A donor in a parabolic dot

The confinement has ω_x = 0.1, ω_y = 0.25 and ω_z = 2. In effective atomic units and without spin, H = ½p² + 0.005x² + 0.03125y² + 2z² − 1/r. Enclose E, the lowest level with even parity under x → −x, even parity under y → −y and even parity under z → −z, in the 3D continuum.

Bounds, including intermediate ones, are rounded outwards (lower ones down, upper ones up). Gaps and percentages come from the printed numbers.

Expanded, H = H₀ − 1/r with H₀ = ½p² + 0.005x² + 0.03125y² + 2z². Its normal modes have Ω = 0.1 along x; Ω = 0.25 along y; Ω = 2 along z. So its spectrum in the sector starts at E₀ = 1.175.

Dropping the harmonic terms leaves the Coulomb level n = 1, so E ≥ −1/2. Giving 0.34p² to the attraction puts its level n = 1 at −0.5/0.68. Then H₀ − 0.34p² starts at 1.175·√0.32 ≥ 0.664. Together, E ≥ −0.072. From above, the trial function e^(−λr) with nℓ, abs(m) = 1s, 0 has ⟨H⟩ = 0.5λ² − λ + 2.03625/λ², and λ = 1.8 gives E ≤ 0.449.

To prove E ≥ ε, show that H − ε has no negative eigenvalue. For a share t of the kinetic energy, write H − ε = [t(p² + λ²)/2 − 1/r] + W. The bracket is diagonal in the Sturmians, which are Coulomb functions with the common exponent λ and ⟨1/r⟩ = 1. Its entries are tλn − 1, with n = radial nodes + ℓ + 1, so only the first few are negative. If W ≥ 0, then W ≥ WP(PWP)⁻¹PW for any projector P (Aronszajn), and with P on a few Sturmians that leaves a finite matrix. For one function φ, with w = ⟨s, Wφ⟩ on each Sturmian s, the determinant changes sign, so that one negative eigenvalue is lifted, if ⟨φ, Wφ⟩ + Σw²/(tλn − 1) < 0. Sturmians left out of a table have w = 0.

Take t = 0.354, λ = 2.2 and ε = 0.082. Then H₀ − 0.177p² starts at 1.175·√0.646 ≥ 0.94439. That is at least ε + tλ²/2 = 0.93868, so W ≥ 0. For the single Sturmian φ with nℓ, abs(m) = 1s, 0,
  Wφ = [1.4212/r − 2.502 + 0.005x² + 0.03125y² + 2z²]φ.
The table has each operator's element between s and φ at λ = 1. By scaling, w is their sum with the weights −2.502/2.2 ≈ −1.13727, 0.005/2.2³ ≈ 4.69572e-4, 0.03125/2.2³ ≈ 0.00293482 and 2/2.2³ ≈ 0.187829, plus 1.4212 for s = φ.
s (nℓ, abs(m)) | overlap | x² | y² | z² | w | tλn − 1 | w²/(tλn − 1)
1s, 0 | 1 | 1 | 1 | 1 | 0.47516 | −0.2212 | −1.0207
2s, 0 | −√2/2 | −3√2/2 | −3√2/2 | −3√2/2 | 0.39850 | 0.5576 | 0.28480
3s, 0 | 0 | √3 | √3 | √3 | 0.33123 | 1.3364 | 0.082096
3d, 2 | 0 | 3√2/2 | −3√2/2 | 0 | −0.0052296 | 1.3364 | 2.05e-5
3d, 0 | 0 | −√6/2 | −√6/2 | √6 | 0.45592 | 1.3364 | 0.15554
4s, 0 | 0 | −1/2 | −1/2 | −1/2 | −0.095617 | 2.1152 | 0.00432
4d, 2 | 0 | −√3/2 | √3/2 | 0 | 0.0021350 | 2.1152 | 2.15e-6
4d, 0 | 0 | 1/2 | 1/2 | −1 | −0.18613 | 2.1152 | 0.016379
The last column and ⟨φ, Wφ⟩ = 0.47516 add up to −0.0024 < 0. That lifts the bracket's only negative entry, so E ≥ 0.082.

A mixture φ = Σ c·s does better, at t = 0.27, λ = 2.5 and ε = 0.13. Then H₀ − 0.135p² starts at 1.175·√0.73 ≥ 1.0039. That covers ε + tλ²/2 = 0.97375. With ⟨X⟩ for ⟨s, Xφ⟩ at λ = 2.5,
  w = ⟨s, Wφ⟩ = 1.825·n·c − 3.255⟨1⟩ + 0.005⟨x²⟩ + 0.03125⟨y²⟩ + 2⟨z²⟩.
s (nℓ, abs(m)) | c | ⟨1⟩ | ⟨x²⟩ | ⟨y²⟩ | ⟨z²⟩ | w | tλn − 1 | w²/(tλn − 1)
1s, 0 | 10 | 4.8485 | 1.1257 | 1.1257 | 0.89053 | 4.290 | −0.325 | −56.63
2s, 0 | −3 | −5.228 | −2.979 | −2.979 | −2.147 | 1.665 | 0.35 | 7.921
3s, 0 | 0 | 1.4697 | 3.4423 | 3.4423 | 2.0846 | −0.4899 | 1.025 | 0.23
3d, 2 | 0 | 0 | 3.241 | −3.241 | 0 | −0.08508 | 1.025 | 0.0071
3d, 0 | −1 | −1.2000 | −2.2552 | −2.2552 | 1.8224 | 1.994 | 1.025 | 3.879
4s, 0 | 0 | 0 | −1.934 | −1.934 | −0.7580 | −1.586 | 1.7 | 1.480
4d, 2 | 0 | 0 | −2.508 | 2.508 | 0 | 0.06584 | 1.7 | 0.0025
4d, 0 | 0 | 0.4899 | 1.918 | 1.918 | −0.5447 | −2.614 | 1.7 | 4.019
5s, 0 | 0 | 0 | 0.4788 | 0.4788 | −0.04696 | −0.07656 | 2.375 | 0.0025
5d, 2 | 0 | 0 | 0.7302 | −0.7302 | 0 | −0.01917 | 2.375 | 1.5e-4
5d, 0 | 0 | 0 | −0.6730 | −0.6730 | −0.4138 | −0.8520 | 2.375 | 0.31
5g, 2 | 0 | 0 | −0.6285 | 0.6285 | 0 | 0.01650 | 2.375 | 1.1e-4
5g, 0 | 0 | 0 | 0.5621 | 0.5621 | −1.124 | −2.228 | 2.375 | 2.090
6s, 0 | 0 | 0 | −0.03200 | −0.03200 | 0.06400 | 0.1268 | 3.05 | 0.0053
6d, 2 | 0 | 0 | −0.05925 | 0.05925 | 0 | 0.001555 | 3.05 | 7.9e-7
6d, 0 | 0 | 0 | 0.08552 | 0.08552 | 0.1882 | 0.3795 | 3.05 | 0.047
6g, 2 | 0 | 0 | 0.1987 | −0.1987 | 0 | −0.005216 | 3.05 | 8.9e-6
6g, 0 | 0 | 0 | −0.1778 | −0.1778 | 0.3555 | 0.7046 | 3.05 | 0.16
Here Σ cw = 35.91 and the last column sums to −36.48. Their total is negative, so E ≥ 0.13.

Now P takes all Sturmians with n ≤ N. The upper bound is Rayleigh–Ritz's in the same shells, with its own λ, and both are checked in interval arithmetic.
N | functions | λ | t | lower | upper | gap/binding | seconds, given λ
1 | 1 | 2.1 | 0.38 | 0.087 | 0.45 | 0.36 | 0.01
2 | 2 | 3 | 0.21 | 0.097 | 0.36 | 0.26 | 0.01
3 | 5 | 2.4 | 0.29 | 0.149 | 0.210 | 0.061 | 0.01
5 | 14 | 3 | 0.197 | 0.1659 | 0.1792 | 0.013 | 0.02
7 | 30 | 3 | 0.195 | 0.1722 | 0.1746 | 0.0024 | 0.03
10 | 70 | 3 | 0.1956 | 0.17328 | 0.17362 | 3.4e-4 | 0.06
14 | 168 | 3 | 0.1956 | 0.173420 | 0.1734429 | 2.3e-5 | 0.2
20 | 440 | 4 | 0.1163 | 0.17343523 | 0.17343565 | 4.2e-7 | 2
The binding energy obeys 1.00156435 ≤ E₀ − E ≤ 1.00156477, and relative gaps use its lower end. The earlier lower bounds fall short of the best upper one by 67% (free atom), 25% (shared kinetic energy), 9.1% (one-function projection) and 4.3% (mixture).

Perturbation theory from −1/2 adds 2.03625 at first order, and −14.86 (ℓ = 0) and −13.09 (ℓ = 2) at second order. Its total, −26.4, is below the best lower bound by 2650% of the binding energy.

Keeping only the lowest angular momenta, at N = 14 and the same λ, with t searched afresh:
max ℓ | its weight in ψ at N = 20 (uncertified) | lower | upper
0 | 0.9349 | 0.119 | 0.35
2 | 0.0588 | 0.1643 | 0.199
4 | 0.0055 | 0.1715 | 0.1778
6 | 6.7e-4 | 0.17301 | 0.17427
8 | 9.4e-5 | 0.17332 | 0.17360

The best Ritz function's moments (uncertified), with the first trial's in brackets, are ⟨1/r⟩ ≈ 1.41 (1.80), ⟨x²⟩ ≈ 0.592 (0.309), ⟨y²⟩ ≈ 0.552 (0.309) and ⟨z²⟩ ≈ 0.209 (0.309).

Varying a factor on the confining frequencies:
factor | E₀ | binding at least | at most
0.3 | 0.3525 | 0.7316 | 0.7317
0.7 | 0.8225 | 0.9042 | 0.9044
1 | 1.175 | 1.0015 | 1.0016
1.4 | 1.645 | 1.1101 | 1.1102

The sector's lowest level of H + gz² is concave in g, and its slope is the mean ⟨z²⟩. So the chords between lower bounds at ±g and E ≤ 0.17343565 enclose that mean.
g | lower at g | lower at −g | mean ≥ | ≤
0.002 | 0.17385393 | 0.17301599 | 0.20914 | 0.20983
0.0001 | 0.17345617 | 0.17341393 | 0.205 | 0.218
0.00002 | 0.17343942 | 0.17343104 | 0.188 | 0.231